BeB⁸⁺ at a bond length of 0.5: a two-sided bound from Temple's inequality, and the terms that raise the lower bound

An electron moves around two fixed nuclei on the z axis: A, of charge 5, at z = −0.25, and B, of charge 4, at z = 0.25. The boron nucleus is A, not B. The electron's distances are a from A and b from B. E is the ground-state energy. In atomic units, without the constant Coulomb energy between A and B,
  H = −∇²/2 + V, with V = −5/a − 4/b.
The task is to bound E from both sides, without a basis set. Proved bounds are rounded outwards at each step, starting from unrounded values. The window and the final percentages come from the printed energies, and a number after “at most” is rounded up.

Use the prolate spheroidal coordinates λ = 2(a + b) and μ = 2(a − b), and let p = λ² − μ², so that λ ≥ 1, −1 ≤ μ ≤ 1 and V = 4μ/p − 36λ/p. The lowest state is unique and has no nodes, so it is a function of λ and μ. With Δ = ∇²,
  |∇λ|² = 16(λ² − 1)/p, |∇μ|² = 16(1 − μ²)/p, ∇λ·∇μ = 0, Δλ = 32λ/p, Δμ = −32μ/p.

Let E₁ be the next level among states of this form, or the start of their continuum if there is none. On these states (H − E)(H − E₁) ≥ 0, as no level lies between. For a trial state with mean ⟨H⟩ < E₁ and variance σ² = ⟨H²⟩ − ⟨H⟩², that gives
  ⟨H⟩ − σ²/(E₁ − ⟨H⟩) ≤ E ≤ ⟨H⟩ (Temple's inequality).
E₁ may be replaced by a proved lower bound that is still above ⟨H⟩, but not by a variational estimate, which is too high. So first bound E₁ from below.

Give the nuclei shares κ₁ and κ₂ of the kinetic energy, with κ₁ + κ₂ = 1. The two parts are hydrogen-like, with levels −25/(2κ₁n²) and −8/(κ₂n²) for n ≥ 1. At the best split, these add up to −(5/n₁ + 4/n₂)²/2. By Weyl's inequality, n₁ = n₂ = 1 bounds the lowest level, and n₁ = 2, n₂ = 1 the second. This proves E₁ ≥ −21.125.

That argument ignores how much the two nuclei's lowest orbitals overlap. The Birman–Schwinger principle uses it. Let T = (k² − ∇²)/2. The eigenvalues of T⁻¹(1/a) are 1/(kn) for n ≥ 1, and the largest belongs to the Sturmian exp(−ka). So in the inner product ⟨f|T|g⟩,
  kT⁻¹(5/a + 4/b) ≤ 9/2 + (5Π₁ + 4Π₂)/2,
where Π₁ and Π₂ project on the two nuclei's Sturmians. Their overlap is O = (1 + w) exp(−w), with w = 0.5k, so the second largest eigenvalue of 5Π₁ + 4Π₂ is Λ = 4.5 − √(0.25 + 20O²). At most one level lies below −k²/2 if 9/2 + Λ/2 ≤ k. Iterate, working from unrounded values and rounding k up:
  k | O | Λ | 9/2 + Λ/2
  6.5 | 0.1648 | 3.6094 | 6.3047
  6.31 | 0.1772 | 3.5631 | 6.2816
  6.29 | 0.1785 | 3.5580 | 6.2790
  6.28 | 0.1792 | 3.5554 | 6.2777
The condition holds at k = 6.28, which proves E₁ ≥ −19.72.

The better of these is E₁ ≥ −19.72. Now take ψ = P exp(−S). For any function g,
  H(g exp(−S)) = (Wg + ∇S·∇g − Δg/2) exp(−S), with W = V + ΔS/2 − |∇S|²/2.
The variance is the mean square of Hψ/ψ − ⟨H⟩, the deviation of the local energy. Each round shows how much of it lies in a few regions, but chooses its term by scanning a fixed list of 17 terms for P and 3 for S. A constant in a denominator is tried at two values, and the better is used. Terms are ranked by the lower bound that they give. The best term, one of the next four, the one with the lowest ⟨H⟩ and a few drawn at random are shortlisted and optimized more thoroughly, and the best of them is kept. A large variational calculation, which is no part of the proof, is done first to set the regions and the constants, to measure gains and to judge when to stop.
The tables below are only computed. Those of the shortlists use unrounded values, and leave out near-ties with the best. For each state that is kept, P is optimized again after S is rounded, and ⟨H⟩ and σ² are enclosed by quadrature with rigorous error bounds.

Start with S = 1.44λ + μ and P = 1. The local energy is
  W = −16.5888(λ² − 1)/p − 8(1 − μ²)/p − 12.96λ/p − 12μ/p,
so its mean and variance follow from those of its terms, which are shown rounded:
  term | mean | covariances with the terms so far
  (λ² − 1)/p | 0.63520 | 0.06985
  (1 − μ²)/p | 0.36480 | −0.06985, 0.06985
  λ/p | 0.91468 | −0.0525, 0.0525, 0.4080
  μ/p | −0.36480 | 0.0111, −0.0111, −0.3702, 0.4326
Then ⟨H⟩ ≈ −20.932 and σ² ≤ 11.5. Temple's correction is at most 11.5/1.21 ≤ 9.51, which proves −30.45 ≤ E ≤ −20.93.

Round 1. Of five regions, which may overlap, those with the most variance are:
  region | probability | share of σ² | mean deviation there
  a < 0.12 | 12% | 5% | 0.4
  b < 0.2 | 2% | 80% | −14
  μ > 0.7 | 1% | 67% | −16
With S = αλ + βμ, some shortlisted terms for P have these values of ∇S·∇g − Δg/2:
  g = λ²μ²: (16(μ² − λ²) + 32α(λ³μ² − λμ²) + 32β(λ²μ − λ²μ³))/p
  g = μ²: (−16 + 32βμ + 48μ² − 32βμ³)/p
  g = μ²/λ: (−16/λ + 16μ²/λ³ + 16αμ²/λ² + 32βμ/λ + 48μ²/λ − 16αμ² − 32βμ³/λ)/p
With all the parameters optimized again for each shortlisted term:
  term | its coefficient | ⟨H⟩ | σ² | lower bound
  μ⁴ in S | −0.15 | −21.311 | 10.2 | −27.72
  λ²μ² in P | 0.081 | −21.078 | 11.2 | −29.32
  μ² in P | 0.54 | −21.535 | 0.816 | −21.98
  μ²/λ in P | 0.46 | −21.439 | 3.98 | −23.76
Keep μ² in P. Rounded, S = 1.48λ + 0.3μ and P = 1 + 0.55μ².
Then ⟨H⟩ ≈ −21.5323 and σ² ≤ 0.826. Temple's correction is at most 0.826/1.81 ≤ 0.457, which proves −21.990 ≤ E ≤ −21.532.

Round 2. Of five regions, which may overlap, those with the most variance are:
  region | probability | share of σ² | mean deviation there
  b < 0.2 | 10% | 60% | 1.0
  λ > 2.37 | 8% | 7% | 0.76
  μ > 0.7 | 9% | 31% | 0.2
With S = αλ + βμ, some shortlisted terms for P have these values of ∇S·∇g − Δg/2:
  g = λμ⁴: (48λ(3μ⁴ − 2μ²) + 64βλ(μ³ − μ⁵) + 16αμ⁴(λ² − 1))/p
  g = μ: (16β(1 − μ²) + 16μ)/p
  g = μ⁴: (32(5μ⁴ − 3μ²) + 64β(μ³ − μ⁵))/p
  g = λ²: (16 − 32αλ − 48λ² + 32αλ³)/p
With all the parameters optimized again for each shortlisted term:
  term | its coefficient | ⟨H⟩ | σ² | lower bound
  λμ⁴ in P | 0.045 | −21.5320 | 0.577 | −21.851
  μ in P | −0.14 | −21.5449 | 0.574 | −21.859
  μ⁴ in P | 0.054 | −21.5304 | 0.546 | −21.832
  λ² in P | −0.015 | −21.5386 | 0.762 | −21.958
Keep μ⁴ in P, although μ in P gives a lower ⟨H⟩. Rounded, S = 1.48λ + 0.3μ and P = 1 + 0.48μ² + 0.05μ⁴.
Then ⟨H⟩ ≈ −21.5331 and σ² ≤ 0.547. Temple's correction is at most 0.547/1.81 ≤ 0.303, which proves −21.837 ≤ E ≤ −21.533.

Round 3. Of five regions, which may overlap, those with the most variance are:
  region | probability | share of σ² | mean deviation there
  b < 0.2 | 10% | 46% | 0.7
  λ > 2.37 | 8% | 10% | 0.76
  μ > 0.7 | 9% | 21% | within ±0.05
With S = αλ + βμ, some shortlisted terms for P have these values of ∇S·∇g − Δg/2:
  g = 1/(1 + λ): (16α(1 − λ²)/(1 + λ)² + 16λ/(1 + λ)² + 16(1 − λ²)/(1 + λ)³)/p
  g = λμ²: (16λ(2μ² − 1) + 32βλ(μ − μ³) + 16αμ²(λ² − 1))/p
  g = μ⁵: (80(3μ⁵ − 2μ³) + 80β(μ⁴ − μ⁶))/p
  g = μ³: (48(2μ³ − μ) + 48β(μ² − μ⁴))/p
With all the parameters optimized again for each shortlisted term:
  term | its coefficient | ⟨H⟩ | σ² | lower bound
  μ in P | −0.17 | −21.5461 | 0.161 | −21.634
  1/(1 + λ) in P | −0.39 | −21.5340 | 0.430 | −21.771
  λμ² in P | no gain (meaning under about 1% of what is left to gain)
  μ⁵ in P | 0.046 | −21.5449 | 0.242 | −21.677
  μ³ in P | 0.095 | −21.5460 | 0.173 | −21.641
Keep μ in P. Rounded, S = 1.475λ + 0.23μ and P = 1 + 0.47μ² + 0.07μ⁴ − 0.17μ.
Then ⟨H⟩ ≈ −21.54601 and σ² ≤ 0.163. Temple's correction is at most 0.163/1.82 ≤ 0.0896, which proves −21.6357 ≤ E ≤ −21.5460.

Round 4. Of five regions, which may overlap, those with the most variance are:
  region | probability | share of σ² | mean deviation there
  a < 0.12 | 9% | 18% | −0.13
  λ > 2.37 | 8% | 42% | 0.85
  μ < −0.9 | 9% | 21% | −0.12
With S = αλ + βμ, some shortlisted terms for P have these values of ∇S·∇g − Δg/2:
  g = λ³: (48λ − 48αλ² − 96λ³ + 48αλ⁴)/p
  g = μ/λ: (16μ/λ³ + 16αμ/λ² + 16β/λ + 16μ/λ − 16αμ − 16βμ²/λ)/p
  g = λμ: (16αμ(λ² − 1) + 16βλ(1 − μ²))/p
With all the parameters optimized again for each shortlisted term:
  term | its coefficient | ⟨H⟩ | σ² | lower bound
  λ³ in P | −0.0043 | −21.55019 | 0.0608 | −21.5834
  μ/λ in P | 0.024 | −21.54622 | 0.152 | −21.6295
  λ² in P | −0.021 | −21.54999 | 0.0523 | −21.5785
  μ⁴ in S | no gain
  λμ in P | no gain
Keep λ² in P, although λ³ in P gives a lower ⟨H⟩. Rounded, S = 1.43λ + 0.235μ and P = 1 + 0.46μ² + 0.07μ⁴ − 0.17μ − 0.021λ².
Then ⟨H⟩ ≈ −21.54994 and σ² ≤ 0.0531. Temple's correction is at most 0.0531/1.82 ≤ 0.0292, which proves −21.5792 ≤ E ≤ −21.5499.

Round 5. Of five regions, which may overlap, those with the most variance are:
  region | probability | share of σ² | mean deviation there
  a < 0.12 | 10% | 12% | −0.08
  λ > 2.37 | 8% | 33% | 0.16
  μ < −0.9 | 10% | 26% | 0.12
With S = αλ + βμ, some shortlisted terms for P have these values of ∇S·∇g − Δg/2:
  g = 1/(3 + λ − μ): (16(λ + μ)/(3 + λ − μ)² + 16α(1 − λ²)/(3 + λ − μ)² + 16β(1 − μ²)/(3 + λ − μ)² + 16(μ² − λ²)/(3 + λ − μ)³)/p
With all the parameters optimized again for each shortlisted term:
  term | its coefficient | ⟨H⟩ | σ² | lower bound
  μ/λ in P | no gain
  1/(3 + λ − μ) in P | −0.46 | −21.55058 | 0.0368 | −21.5707
  1/(1 + λ) in P | −0.27 | −21.55141 | 0.0122 | −21.5581
  λ²μ² in P | −0.011 | −21.55076 | 0.0302 | −21.5673
Keep 1/(1 + λ) in P. Rounded, S = 1.483λ + 0.23μ and P = 1 + 0.407μ² + 0.06μ⁴ − 0.145μ − 0.015λ² − 0.27/(1 + λ).
Then ⟨H⟩ ≈ −21.551403 and σ² ≤ 0.0123. Temple's correction is at most 0.0123/1.83 ≤ 0.00673, which proves −21.55814 ≤ E ≤ −21.55140.
Only five rounds were planned, so stop here.

The window is 0.0067 wide, at most 3.2×10⁻⁴ of the binding energy below the continuum at 0. The large variational calculation gives E ≈ −21.55169 and E₁ ≤ −13.53 (computed). So 96% of the window lies below E, and a better bound on E₁ could cut Temple's correction by at most 78%.